The anatomy of a DQG certificate for triplet CrC, (10e, 10o)

The bond length is set to 1.57 Å. H is the Coulomb Hamiltonian of 10 electrons in the 10 natural orbitals of a ³A₂ CASSCF/cc-pVDZ solution, with 10 inner orbitals (6 a₁, 2 b₁, 2 b₂) kept full. This finite model is defined by its integrals in double precision, and its lower bounds say nothing about the continuum.

Orbitals (C2v labels; main atomic weights; outer means beyond the valence shells):
1 (a₁): σ; C 2s 82%, Cr 3d 11%
2 (b₁), 3 (b₂): π; C 2p 50%, Cr 3d 49%
4 (a₁): σ; Cr 3d 53%, C 2p 36%
5 (a₁), 6 (a₂): Cr 3dδ
7 (a₁): σ*; C 2p 62%, Cr 3d 34%
8 (b₁), 9 (b₂): π*; Cr 3d 50%, C 2p 49%
10 (a₁): partly outer Cr sσ

The determinant Φ with occupations |2222110000⟩ and unpaired spins up lies at −1080.8372 hartree. E is H's lowest triplet eigenvalue, in millihartree (mEh) from there, and −E will be called the correlation energy. Which spin and symmetry blocks of the D, Q and G conditions carry the lower bound, and which squares hold its slack?

Energy bounds are rounded outwards (lower ones down, upper ones up). The gaps and percentages that follow come from the printed numbers, except the channels' shares in Φ and Ψ, which are rounded to add up to 100%.

⟨H⟩ is linear in the one- and two-electron density matrices (the moments), so its minimum under conditions that every state obeys is a lower bound, here certified in interval arithmetic. The minimizing moments are called the optimum. With annihilators a, occupations n = a†a and their total N, ⟨B†B⟩ ≥ 0 for any linear combination B of monomials aa (D), a†a† (Q) or a†a (G). For aaa (T1) or a†aa (T2), the three-electron terms cancel in ⟨B†B + BB†⟩ ≥ 0. T2′ is ⟨B†B + CC†⟩ ≥ 0, where C is of type a†aa and B adds single annihilators to it. The moments are averaged over the triplet (Φ's and Ψ's below, too), and obey the sum rules ⟨S²⟩ = 2 and ⟨X(N − 10)⟩ = 0 for X = 1 or a†a. So the 10 electrons form 14 singlet and 31 triplet pairs, as do the 10 holes. The singlet operators are P(p,q) = (a_p↑a_q↓ + a_q↑a_p↓)/√2, P(p,p) = a_p↑a_p↓ and C(p,q) = (a†_p↑a_q↑ + a†_p↓a_q↓)/√2, and the triplets are represented by R(p,q) = a_p↑a_q↑ and M(p,q) = a†_p↑a_q↓. Each condition thus splits into a singlet and a triplet channel, which are matrices with a row for each operator.

Full CI (7,476 ³A₂ functions) gives a state Ψ with the leading weights |2222110000⟩ 0.732, |2221111000⟩ 0.033, |2122110100⟩ 0.024, |2212110010⟩ 0.024, |2220112000⟩ 0.024, |2112110110⟩ 0.022 and occupations 1.975, 1.843, 1.843, 1.824, 1.000, 1.000, 0.175, 0.157, 0.157, 0.024. Ψ proves E ≤ −272.63 and is numerically exact, so a lower bound's gap to that is its own slack. DQG gives E ≥ −324.6 in 0.8 s, a gap of 51.97 mEh, or 19% of the correlation energy.

The multipliers found write H − L = Σ w B†B, with L the bound and w ≥ 0 in mEh, up to the sum rules and the spin average. So in Φ the squares add up to −L = 324.6 mEh. These are the largest, with the leading terms of each normalized B (all such details are uncertified).
block | terms of B that annihilate Φ | its other terms | w | ⟨B†B⟩ in Φ | product
G singlet A₁ | 0.40 C(2,8) − 0.40 C(3,9) − 0.39 C(4,7) + … | 0.29 C(5,5) + 0.29 C(6,6) + 0.22 C(8,2) − 0.22 C(9,3) − 0.21 C(7,4) + … | 1592 | 0.15 | 239
Q singlet A₁ | 0.81 P†(1,1) − 0.26 P†(1,4) + 0.21 P†(2,2) + … | 0.11 P†(7,7) + 0.11 P†(8,8) + 0.11 P†(9,9) + 0.06 P†(10,10) | 415 | 0.041 | 17.0
G triplet A₁ | 0.45 M(1,10) + 0.41 M(4,10) + 0.30 M(1,4) + … | −0.09 M(5,5) − 0.09 M(6,6) + 0.07 M(7,4) − 0.06 M(8,2) + 0.06 M(9,3) + … | 352 | 0.027 | 9.50
G triplet A₁ | 0.39 M(2,8) − 0.39 M(3,9) − 0.38 M(10,10) + … | −0.11 M(5,5) − 0.11 M(6,6) − 0.09 M(8,2) + 0.09 M(9,3) + 0.07 M(7,4) + … | 229 | 0.039 | 8.93
That is 85% of the sum.

In Ψ they add up to the gap, and the bound would be exact if every B annihilated Ψ. These are the largest there.
block | terms of B that annihilate Φ | its other terms | w | ⟨B†B⟩ in Ψ | product
G singlet A₁ | 0.40 C(2,8) − 0.40 C(3,9) − 0.39 C(4,7) + … | 0.29 C(5,5) + 0.29 C(6,6) + 0.22 C(8,2) − 0.22 C(9,3) − 0.21 C(7,4) + … | 1592 | 0.0051 | 8.12
G triplet A₁ | 0.45 M(1,10) + 0.41 M(4,10) + 0.30 M(1,4) + … | −0.09 M(5,5) − 0.09 M(6,6) + 0.07 M(7,4) − 0.06 M(8,2) + 0.06 M(9,3) + … | 352 | 0.0076 | 2.68
Q singlet A₁ | 0.81 P†(1,1) − 0.26 P†(1,4) + 0.21 P†(2,2) + … | 0.11 P†(7,7) + 0.11 P†(8,8) + 0.11 P†(9,9) + 0.06 P†(10,10) | 415 | 0.0059 | 2.45
G triplet A₁ | 0.81 M(1,1) − 0.32 M(1,10) + 0.24 M(4,4) + … | −0.04 M(7,4) + 0.02 M(5,5) + 0.02 M(6,6) + 0.02 M(10,1) − 0.01 M(7,1) + … | 289 | 0.0079 | 2.28
That is 30% of the sum.

Each channel's share of those two sums, over all its squares before rounding, and the bound without it:
channel | rows | in Φ | in Ψ | E ≥ without it | factor on the gap
D singlet | 55 | 3% | 7% | −332.4 | ×1.15
D triplet | 45 | < 1% | 3% | −325.2 | ×1.01
Q singlet | 55 | 7% | 9% | −347.6 | ×1.44
Q triplet | 45 | < 1% | 3% | −325.2 | ×1.01
G singlet | 100 | 82% | 59% | −4129 | ×74.2
G triplet | 100 | 8% | 19% | −345.8 | ×1.41

Without the G singlet, the optimum violates G, for example on orbitals 2, 3 [π], 4 [σ], 7 [σ*] and 8, 9 [π*]. Take B₁ = a†₉↑a₃↑, B₂ = a†₈↓a₂↓ and B₃ = a†₄↑a₇↑.
rounded mean of | Ψ | optimum
B₁†B₁ = n₃↑(1−n₉↑) = n₃↑ − n₃↑n₉↑ | 0.905 | 0.224
B₂†B₂ = n₂↓(1−n₈↓) = n₂↓ − n₂↓n₈↓ | 0.905 | 0.224
B₃†B₃ = (1−n₄↑)n₇↑ = n₇↑ − n₄↑n₇↑ | 0.066 | 0.147
B₁†B₂ = a†₃↑a₉↑a†₈↓a₂↓ = −a†₃↑a†₈↓a₉↑a₂↓ | −0.018 | 0.263
B₁†B₃ = a†₃↑a₉↑a†₄↑a₇↑ = −a†₃↑a†₄↑a₉↑a₇↑ | −0.043 | −0.188
B₂†B₃ = a†₂↓a₈↓a†₄↑a₇↑ = −a†₂↓a†₄↑a₈↓a₇↑ | 0.093 | 0.208
For B = B₁ − B₂ + B₃, the last column gives ⟨B†B⟩ = 0.224 + 0.224 + 0.147 − 2×0.263 − 2×0.188 − 2×0.208 = −0.723, against 1.640 in Ψ.

Without the Q singlet, the optimum violates Q, for example on orbitals 1, 4 [σ] and 5 [Cr 3dδ]. Take B₁ = a†₁↑a†₄↓ and B₂ = a†₅↑a†₅↓.
rounded mean of | Ψ | optimum
B₁†B₁ = (1−n₁↑)(1−n₄↓) = 1 − n₁↑ − n₄↓ + n₁↑n₄↓ | 0.005 | 0.022
B₂†B₂ = (1−n₅↑)(1−n₅↓) = 1 − n₅↑ − n₅↓ + n₅↑n₅↓ | 0.001 | 0.005
B₁†B₂ = a₄↓a₁↑a†₅↑a†₅↓ = a†₅↑a†₅↓a₄↓a₁↑ | 0.000 | −0.038
In the last column the cross term's size exceeds the Cauchy–Schwarz limit √(0.022×0.005) = 0.010. For B = B₁ + B₂, ⟨B†B⟩ = 0.022 + 0.005 − 2×0.038 = −0.049, against 0.006 in Ψ.

Without the G triplet, the optimum violates G, for example on orbital 1 [σ]. For B = a†₁↑a₁↓, B†B = (1−n₁↑)n₁↓ = n₁↓ − n₁↑n₁↓ has the mean 0.009 in Ψ, but −0.030 in that optimum.

Without the D singlet, the optimum violates D, for example on orbitals 5 [Cr 3dδ] and 10 [partly outer Cr sσ]. Take B₁ = a₁₀↓a₁₀↑ and B₂ = a₅↓a₅↑.
rounded mean of | Ψ | optimum
B₁†B₁ = n₁₀↑n₁₀↓ | 0.002 | 0.015
B₂†B₂ = n₅↑n₅↓ | 0.001 | 0.004
B₁†B₂ = a†₁₀↑a†₁₀↓a₅↓a₅↑ | 0.000 | −0.066
In the last column the cross term's size exceeds the Cauchy–Schwarz limit √(0.015×0.004) = 0.008. For B = B₁ + B₂, ⟨B†B⟩ = 0.015 + 0.004 − 2×0.066 = −0.113, against 0.003 in Ψ.

Dropping a single symmetry block of G gives these lower bounds, and factors on the gap.
symmetry | rows | singlet | triplet
A₁ | 34 | −4119 (×74.0) | −345.4 (×1.40)
A₂ | 18 | −337.9 (×1.26) | −324.6 (×1.00)
B₁ | 24 | −346.4 (×1.42) | −325.0 (×1.01)
B₂ | 24 | −346.4 (×1.42) | −325.0 (×1.01)

Adding three-index channels to DQG, one at a time:
added | rows | E ≥ | gap closed | seconds
T1 doublet | 330 | −303.7 | 40% | 1.8
T1 quartet | 120 | −321.0 | 6.9% | 0.8
T2′ doublet | 1010 | −279.60 | 87% | 12
T2′ quartet | 450 | −309.4 | 29% | 2.1
all four | 1910 | −279.60 | 87% | 15